Temple's bound with a proved gap for a 12-site piece of the triangular lattice in the Hubbard model

The sites, with one orbital each, lie on a triangular grid:

   1
 2   3   4   5       6
   7   8   9  10  11
            12

The 19 nearest-neighbour bonds are 1–2–3–4–5, 7–8–9–10–11, 1–3, 2–7, 3–7, 3–8, 4–8, 4–9, 5–9, 5–10, 6–11, 9–12 and 10–12. The Hamiltonian is H = −t Σ hᵢⱼ + U Σ nᵢ↑nᵢ↓, where hᵢⱼ = Σσ (c†ᵢσ cⱼσ + h.c.) hops along a bond. Here t = 1 and U = 3, so energies are in units of t.

With six electrons and total spin 0, this finite lattice model has 15,730 multiplets, with energies E₀ ≤ E₁ ≤ …. We bound E₀ from both sides, using only products of the Hamiltonian with vectors.

Bounds are rounded outwards: lower ones (including Temple's ρ) down, and upper ones (the mean energies) up. Differences and percentages come from the printed numbers.

Temple's inequality says that a state with mean energy m and variance σ² gives E₀ ≥ m − σ²/(ρ − m), provided that m < ρ ≤ E₁. It follows from ⟨(H − E₀)(H − ρ)⟩ ≥ 0. A Ritz value for E₁ is an upper bound, so it can't serve as ρ. But the repulsion is positive, so no level Eⱼ falls as U grows, and at U = 0 all are known. The one-electron levels are −3.7140, −2.6885, −1.3452, −0.7792, −0.3794, 0.1688, 0.6536, 1, 1.2605, 1.7332, 2 and 2.0902. Listing their occupations from the lowest up, the free singlets begin:

level | occupations | energy
E₀ | 222 | −15.4954
E₁ | 2211 | −14.9294
E₂ | 22101 | −14.5296
E₃ | 2202 | −14.3634
E₄ | 221001 | −13.9814
E₅ | 22011 | −13.9636
E₆ | 2121 | −13.5861
E₇ | 22002 | −13.5638
E₈ | 2210001 | −13.4966
E₉ | 220101 | −13.4154
E₁₀ | 21201 | −13.1863
E₁₁ | 22100001 | −13.1502
E₁₂ | 2112 | −13.0201
E₁₃ | 220011 | −13.0156
E₁₄ | 2201001 | −12.9306

The free E₁ gives ρ = −14.930, but at U = 3 the best trial state has m = −13.7486823, which is above it. So start from E₁₄ ≥ −12.931 and raise U in steps, with the start and the steps planned from the numerical low spectrum up to the final U. Eⱼ ≥ x means that at most j levels lie below x, so finding i of them in a window under x leaves at most j − i below the window, there and at all larger U. Residuals verify each value to 10⁻⁴ (0.9 s in all, without the planning).

U | known | eigenvalues found below that | conclusion
0.05 | E₁₄ ≥ −12.931 | −12.9640, −12.9799, −13.1096, −13.1458 | E₁₀ ≥ −13.146
0.3 | E₁₀ ≥ −13.146 | −13.1722, −13.2367, −13.3046, −13.3489 | E₆ ≥ −13.349
0.8 | E₆ ≥ −13.349 | −13.3530, −13.4235 | E₄ ≥ −13.424
1.35 | E₄ ≥ −13.424 | −13.4520 | E₃ ≥ −13.453
1.75 | E₃ ≥ −13.453 | −13.4745 | E₂ ≥ −13.475
2 | E₂ ≥ −13.475 | −13.5010 | E₁ ≥ −13.502

So ρ = −13.502 is valid at U = 3, whereas such a chain from E₁₀ or E₁₂ is estimated to end near −13.53 or −13.56. The trial states are Lanczos vectors grown from the free ground singlet, which has Σ⟨nᵢ↑nᵢ↓⟩ = 0.03272 + 0.07993 + 0.09895 + 0.07503 + 0.03474 + 0.03217 + 0.03650 + 0.05640 + 0.09853 + 0.12455 + 0.12493 + 0.01778 = 0.81223, and so m ≈ −15.4954 + 3×0.81223. The tridiagonal matrix begins with −13.06, −4.86, −1.59, −0.41, 1.54 on its diagonal and 2.19, 3.63, 6.42, 7.03 beside it. Lehmann's bound is Temple's for the vector of the same Krylov space that makes it highest. Widths are shares of the 0.691 that m gains in all.

Lanczos steps | m ≥ E₀ | σ² | ρ − m | Temple | width | Lehmann | width
0 | −13.058 | 4.80 | −0.444 | no bound | – | no bound | –
1 | −13.6072 | 0.777 | 0.1052 | −21.0 | 1070% | −20.5 | 998%
2 | −13.679 | 0.274 | 0.177 | −15.23 | 224% | −14.82 | 165%
3 | −13.708 | 0.148 | 0.206 | −14.43 | 104% | −14.13 | 61%
4 | −13.722 | 0.108 | 0.220 | −14.22 | 72% | −13.94 | 32%
6 | −13.7419 | 0.0348 | 0.2399 | −13.89 | 21% | −13.804 | 9.0%
8 | −13.747 | 0.00834 | 0.245 | −13.782 | 5.1% | −13.764 | 2.5%
10 | −13.748304 | 0.001625 | 0.246304 | −13.7550 | 0.97% | −13.7518 | 0.51%
12 | −13.74856 | 0.000466 | 0.24656 | −13.7505 | 0.28% | −13.74945 | 0.13%
15 | −13.74865 | 0.000107 | 0.24665 | −13.74909 | 0.064% | −13.74881 | 0.023%
20 | −13.7486823 | 0.00000414 | 0.2466823 | −13.748700 | 0.0026% | −13.748691 | 0.0013%

Taking E₀ ≈ −13.7486823, after six steps the upper bound is off by 0.0068 and Temple's by 0.14. The inequality allows the admixed states to sit at ρ, 0.247 above E₀, while their typical excitation energy σ²/(m − E₀) is 0.0348/0.0068 ≈ 5.1. The numerical E₁ ≈ −13.008 in place of ρ would narrow Temple's last bracket by a factor of 3.00. Temple's last bound is −13.748700, and Lehmann's best gives −13.748691 ≤ E₀ ≤ −13.7486823. This singlet is nondegenerate, with the next at least 0.2466823 higher.